A one-dimensional cluster ABC with contact forces

The real line holds one particle A of mass 4, one particle B of mass 1 and one particle C of mass 2. H = Σpᵢ²/2mᵢ + Σgᵢⱼδ(xᵢ − xⱼ) over three pairs (ħ = 1), where g(AB) = −1, g(AC) = 0 and g(BC) = −2. Is ABC stable, and where is the bottom E of its spectrum?

Decimal bounds, including those on the margin of stability, are rounded outwards (lower ones down, upper ones up). Percentages come from the printed bounds.

A pair of reduced mass μ has the cusp exp(−κ|x|), with κ = −μg: κ(AB) = 1 × 4/5 = 4/5, κ(AC) = 0 × 4/3 = 0 and κ(BC) = 2 × 2/3 = 4/3. So AB is bound at −½ × 4/5 × 1 = −2/5 and BC is bound at −½ × 4/3 × 2 = −4/3.

Hall–Post: the internal kinetic energy is the sum of the pairs' relative ones with weights (mᵢ + mⱼ)/7, and each weight divides that pair's energy. That gives E ≥ −(2/5)/(5/7) − (4/3)/(3/7) = −826/225 ≥ −3.6712.

Barta: E is at least the least Hψ/ψ of any positive ψ. The product ψ of the three cusps cancels every δ, and decays in each gap at the rate a = Σκ of the pairs spanning it. With vᵢ = −∂ᵢ ln ψ/mᵢ, the three orderings up to reflection have
ordering | a | v | Hψ/ψ = −Σ½mv² | probability
ABC | 4/5, 4/3 | −1/5, −8/15, 2/3 | −2/25 − 32/225 − 4/9 = −2/3 | 1/2
ACB | 4/5, 32/15 | −1/5, −2/3, 32/15 | −2/25 − 4/9 − 512/225 = −14/5 | 5/16
BAC | 32/15, 4/3 | −32/15, 1/5, 2/3 | −512/225 − 2/25 − 4/9 = −14/5 | 3/16
The least value, in ACB and BAC, proves E ≥ −14/5 = −2.8000. The probabilities go as 1/Πa, and averaging gives E ≤ −26/15 ≤ −1.7333.

The v need not be a gradient. Squaring ∂ᵢ + mᵢvᵢ proves E ≥ −max Σ½mv² whenever the separation speeds of two neighbours, before and after their exchange, add up to at least −2g: 2 for AB, 0 for AC and 4 for BC. The optimum rounds to this, with v reversed and negated in mirror images.
ordering | v | Σ½mv²
ABC | −0.47, −0.49, 1.19 | 1.97795
ACB | −0.2, −0.5, 1.82 | 1.9862
BAC | −1.82, 0.2, 0.5 | 1.9862
In ACB, for instance, AC has −0.3 + 0.3 = 0 with CAB and CB has 2.32 + 1.68 = 4 with ABC. Hence E ≥ −1.9862.

For an upper bound, let the rate in a gap depend freely on the two groups that it separates: a = 1.2 for A–BC, 1.9 for B–AC and 1.7 for C–AB.
ordering | probability | v | Σ½mv² | contacts Σga
ABC | 0.3958 | −0.3, −0.5, 0.85 | 1.028 | −1.2 − 3.4 = −4.6
ACB | 0.3542 | −0.3, −0.35, 1.9 | 2.108 | −3.8
BAC | 0.2500 | −1.9, 0.05, 0.85 | 2.533 | −1.9
The unrounded entries give E ≤ −1.8554, and sums of 3, 8 and 24 such functions give −1.8717, −1.8885 and −1.8915 (0.66 s).

Against E ≤ −1.8915, relative gaps are 94% for Hall–Post, 48% for Barta and 4.9% for the unrounded v, whose bound is −1.9838 (9 ms). Uncertified, the optimum's multipliers (and the trial state) give probability 0.298 (0.370) to ABC, 0.391 (0.362) to ACB and 0.311 (0.268) to BAC, while ⟨δ⟩ is 1.13 (1.00) for AB, 0.63 (0.80) for AC and 1.42 (1.39) for BC.

Thresholds are −4/3 for A + BC, −2/5 for C + AB and 0 for B + AC. So ABC is stable, by at least 0.5581 and at most 0.6505, against A + BC.